One electron on the bare nuclei of C₆H₇NO (SMILES COc1cccnc1)

The 15 nuclei of C₆H₇NO are fixed by this idealized Z-matrix, in bohr and degrees:
C1
O2 C1 2.7
C3 O2 2.6 C1 116
C4 C3 2.65 O2 116 C1 180
C5 C4 2.65 C3 120 O2 180
C6 C5 2.6 C4 118 C3 0
N7 C6 2.55 C5 124 C4 0
C8 N7 2.55 C6 117 C5 0
H9 C1 2.05 O2 111 C3 −60
H10 C1 2.05 O2 108 C3 180
H11 C1 2.05 O2 111 C3 60
H12 C4 2.05 C3 120 O2 0
H13 C5 2.05 C4 121 C3 180
H14 C6 2.05 C5 121 C4 180
H15 C8 2.05 C3 122 O2 0
One nonrelativistic electron in ℝ³ has H = −½Δ − Σ Zᵢ/rᵢ in atomic units. We enclose the deepest levels of this ion, C₆H₇NO⁵⁷⁺.

Bounds are rounded outwards (lower ones down, upper ones up). Percentages come from the printed numbers.

Near a nucleus Z, the other 14 attract by Φ + U₁ + U₂ + …, where the multipole Uₗ has the angular mean square (Mₗrˡ)²/(2l+1), so M₁ is the field. Its 1s level should be near e = −Z²/2 − Φ. Distances are shown rounded, but all sums use them unrounded.
C1: Φ = 8/2.7 + 6/4.49 + 6/6.90 + 6/9.08 + 6/9.39 + 7/7.94 + 6/5.39 + 3×1/2.05 + 1/7.54 + 1/10.9 + 1/11.4 + 1/4.92 ≈ 10.440, so e ≈ −28.440. The fields, 1.1 from O2, 0.30 from C3, 0.24 from H9, 0.24 from H10 and 10 more, combine to M₁ = 1.64; M₂ = 0.369 and M₃ = 0.247.
O2: Φ = 6/2.7 + 6/2.6 + 6/4.45 + 6/6.90 + 6/7.79 + 7/7.03 + 6/4.70 + 2×1/3.93 + 1/3.86 + 1/4.85 + 1/8.55 + 1/9.84 + 1/5.31 ≈ 11.172, so e ≈ −43.172. The fields, 0.89 from C3, 0.82 from C1, 0.30 from C4, 0.27 from C8 and 10 more, combine to M₁ = 1.60; M₂ = 0.544 and M₃ = 0.218.
C3: Φ = 6/4.49 + 8/2.6 + 6/2.65 + 6/4.59 + 6/5.20 + 7/4.59 + 6/2.64 + 2×1/5.06 + 1/6.20 + 1/4.08 + 1/6.46 + 1/7.24 + 1/4.11 ≈ 14.273, so e ≈ −32.273. The fields, 1.2 from O2, 0.86 from C8, 0.85 from C4, 0.33 from N7 and 10 more, combine to M₁ = 0.214; M₂ = 0.741 and M₃ = 0.323.
C4: Φ = 6/6.90 + 8/4.45 + 2×6/2.65 + 2×6/4.50 + 7/5.27 + 2×1/7.54 + 1/8.31 + 1/2.05 + 1/4.10 + 1/6.39 + 1/6.41 ≈ 12.617, so e ≈ −30.617. The fields, 0.85 from C3, 0.85 from C5, 0.40 from O2, 0.30 from C6 and 10 more, combine to M₁ = 1.54; M₂ = 0.569 and M₃ = 0.239.
C5: Φ = 6/9.08 + 8/6.90 + 6/4.59 + 6/2.65 + 6/2.6 + 7/4.55 + 6/5.16 + 2×1/9.45 + 1/10.7 + 1/4.08 + 1/2.05 + 1/4.06 + 1/7.21 ≈ 11.823, so e ≈ −29.823. The fields, 0.89 from C6, 0.85 from C4, 0.34 from N7, 0.28 from C3 and 10 more, combine to M₁ = 1.67; M₂ = 0.521 and M₃ = 0.251.
C6: Φ = 6/9.39 + 8/7.79 + 6/5.20 + 6/4.50 + 6/2.6 + 7/2.55 + 6/4.35 + 2×1/9.42 + 1/11.3 + 1/6.37 + 1/4.06 + 1/2.05 + 1/6.14 ≈ 11.942, so e ≈ −29.942. The fields, 1.1 from N7, 0.89 from C5, 0.32 from C8, 0.30 from C4 and 10 more, combine to M₁ = 1.71; M₂ = 0.582 and M₃ = 0.281.
N7: Φ = 6/7.94 + 8/7.03 + 6/4.59 + 6/5.27 + 6/4.55 + 2×6/2.55 + 2×1/7.73 + 1/9.96 + 1/7.32 + 1/6.39 + 1/3.89 + 1/3.86 ≈ 11.532, so e ≈ −36.032. The fields, 0.92 from C6, 0.92 from C8, 0.29 from C5, 0.28 from C3 and 10 more, combine to M₁ = 1.92; M₂ = 0.536 and M₃ = 0.249.
C8: Φ = 6/5.39 + 8/4.70 + 6/2.64 + 6/4.50 + 6/5.16 + 6/4.35 + 7/2.55 + 2×1/5.31 + 1/7.41 + 1/6.38 + 1/7.21 + 1/6.16 + 1/2.05 ≈ 13.164, so e ≈ −31.164. The fields, 1.1 from N7, 0.86 from C3, 0.36 from O2, 0.32 from C6 and 10 more, combine to M₁ = 1.39; M₂ = 0.652 and M₃ = 0.269.

Cutting space into disjoint balls and their exterior, with Neumann conditions, lowers every level. For a nucleus alone in a ball of radius d, the slopes of hydrogen's regular s and p solutions at Zd give floors, in units of Z²: O (d = 0.7) has its first two levels above −0.503×64 and −0.181×64; N (d = 0.8) has its first two levels above −0.503×49 and −0.181×49; C (d = 0.8) has its first two levels above −0.509×36 and −0.193×36; H (d = 0.6) has no level under −2.557. In C3's ball the others attract by at most Σ Z/(distance − 0.8) ≈ 6/3.69 + 8/1.8 + 6/1.85 + 6/3.79 + 6/4.40 + 7/3.79 + 6/1.84 + 2×1/4.26 + 1/5.40 + 1/3.28 + 1/5.66 + 1/6.44 + 1/3.31, which rounds up to 19.0. The exterior's potential is harmonic, so it is lowest on some ball's surface. For each ball, here are that attraction, the floors under its first two levels, and the floor under the potential on its surface.
ball | others | first | second | surface
C1 | 13.6 | −32.0 | −20.6 | −21.1
O2 | 13.9 | −46.1 | −25.5 | −25.4
C3 | 19.0 | −37.4 | −26.0 | −26.5
C4 | 16.4 | −34.8 | −23.4 | −23.9
C5 | 15.4 | −33.8 | −22.4 | −22.9
C6 | 15.7 | −34.1 | −22.7 | −23.2
N7 | 14.9 | −39.6 | −23.8 | −23.7
C8 | 17.3 | −35.7 | −24.3 | −24.8
H15 (the worst H) | 15.2 | −17.8 | – | −16.9
So at most 8 levels lie under ρ = −26.5, set by C3's surface, and the ground energy is at least −46.1, against −1682 for the united atom.

With that count, Temple's lower bound lies about σ²/(−26.5 − e) under the energy of a trial function with variance σ². A plain 1s has σ² ≈ M₁²/Z² + 9M₂²/2Z⁴ + 45M₃²/Z⁶. The factor 1 + Σ Uₗ(1/(lZ²) + r/((l+1)Z)), over l ≤ L, cancels those multipoles and gains about 9M₁²/4Z⁴ + 15M₂²/2Z⁶ + 525M₃²/8Z⁸.
C1: σ² ≈ 1.64²/36 + 0.369²/288 + 0.247²/1037 ≈ 0.075, and with every remainder bounded it is at most 0.077, costing 0.077/1.94 = 0.040. Polarizing gains 0.0047 + 2.2×10⁻⁵ + 2.4×10⁻⁶, and leaves σ² ≤ 0.0012, 0.00031, 0.00023 for L = 1, 2, 3.
O2: σ² ≈ 1.60²/64 + 0.544²/910 + 0.218²/5825 ≈ 0.040, and with every remainder bounded it is at most 0.041, costing 0.041/16.7 = 0.0025. Polarizing gains 0.0014 + 8.5×10⁻⁶ + 1.9×10⁻⁷, and leaves σ² ≤ 0.00038, 2.6×10⁻⁵, 1.6×10⁻⁵ for L = 1, 2, 3.
C3: σ² ≈ 0.214²/36 + 0.741²/288 + 0.323²/1037 ≈ 0.0033, and with every remainder bounded it is at most 0.0034, costing 0.0034/5.77 = 0.00059. Polarizing gains 8.0×10⁻⁵ + 8.8×10⁻⁵ + 4.1×10⁻⁶, and leaves σ² ≤ 0.0021, 0.00013, 9.9×10⁻⁶ for L = 1, 2, 3.
C4: σ² ≈ 1.54²/36 + 0.569²/288 + 0.239²/1037 ≈ 0.067, and with every remainder bounded it is at most 0.068, costing 0.068/4.12 = 0.017. Polarizing gains 0.0041 + 5.2×10⁻⁵ + 2.2×10⁻⁶, and leaves σ² ≤ 0.0016, 0.00023, 0.00016 for L = 1, 2, 3.
C5: σ² ≈ 1.67²/36 + 0.521²/288 + 0.251²/1037 ≈ 0.078, and with every remainder bounded it is at most 0.080, costing 0.080/3.32 = 0.024. Polarizing gains 0.0048 + 4.4×10⁻⁵ + 2.5×10⁻⁶, and leaves σ² ≤ 0.0015, 0.00029, 0.00021 for L = 1, 2, 3.
C6: σ² ≈ 1.71²/36 + 0.582²/288 + 0.281²/1037 ≈ 0.082, and with every remainder bounded it is at most 0.083, costing 0.083/3.44 = 0.024. Polarizing gains 0.0051 + 5.4×10⁻⁵ + 3.1×10⁻⁶, and leaves σ² ≤ 0.0018, 0.00034, 0.00023 for L = 1, 2, 3.
N7: σ² ≈ 1.92²/49 + 0.536²/534 + 0.249²/2614 ≈ 0.076, and with every remainder bounded it is at most 0.077, costing 0.077/9.53 = 0.0081. Polarizing gains 0.0035 + 1.8×10⁻⁵ + 7.1×10⁻⁷, and leaves σ² ≤ 0.00070, 0.00013, 9.3×10⁻⁵ for L = 1, 2, 3.
C8: σ² ≈ 1.39²/36 + 0.652²/288 + 0.269²/1037 ≈ 0.055, and with every remainder bounded it is at most 0.056, costing 0.056/4.66 = 0.012. Polarizing gains 0.0034 + 6.8×10⁻⁵ + 2.8×10⁻⁶, and leaves σ² ≤ 0.0018, 0.00022, 0.00012 for L = 1, 2, 3.

Lehmann's method treats the 8 functions together: if (H−λ)(H−ρ) is negative on the span of m of them, m levels lie between λ and ρ. Terms between sites are bounded by Cauchy–Schwarz. This and Ritz's upper bounds take 1.5 s of interval arithmetic. The table has each level's enclosure without polarization, its widths before rounding as L grows, and the best enclosure.
level | near | L=0 | widths at L=1, 2, 3 | best | width/Φ
1 | O2 | [−43.1742, −43.1717] | 2×10⁻⁵, 1×10⁻⁶, 8×10⁻⁷ | [−43.1731835, −43.1731826] | 8×10⁻⁶%
2 | N7 | [−36.0405, −36.0324] | 7×10⁻⁵, 1×10⁻⁵, 8×10⁻⁶ | [−36.035942, −36.035932] | 9×10⁻⁵%
3 | C3 | [−32.27390, −32.27331] | 0.0004, 2×10⁻⁵, 2×10⁻⁶ | [−32.273487, −32.273483] | 3×10⁻⁵%
4 | C8 | [−31.177, −31.164] | 0.0004, 4×10⁻⁵, 2×10⁻⁵ | [−31.16794, −31.16791] | 0.0002%
5 | C4 | [−30.634, −30.617] | 0.0004, 5×10⁻⁵, 3×10⁻⁵ | [−30.62137, −30.62133] | 0.0003%
6 | C6 | [−29.966, −29.941] | 0.0005, 0.0001, 7×10⁻⁵ | [−29.94674, −29.94666] | 0.0007%
7 | C5 | [−29.848, −29.823] | 0.0004, 9×10⁻⁵, 7×10⁻⁵ | [−29.82846, −29.82838] | 0.0007%
8 | C1 | [−28.480, −28.439] | 0.0006, 0.0001, 0.0001 | [−28.4447, −28.4445] | 0.002%

The C levels spread over at least 3.82, from C3 up to C1. To more digits C6's e is in [−29.9415194, −29.9415193], so level 6 lies between 0.00514 and 0.00523 below it. The balls' −46.1 was 6.8% too low.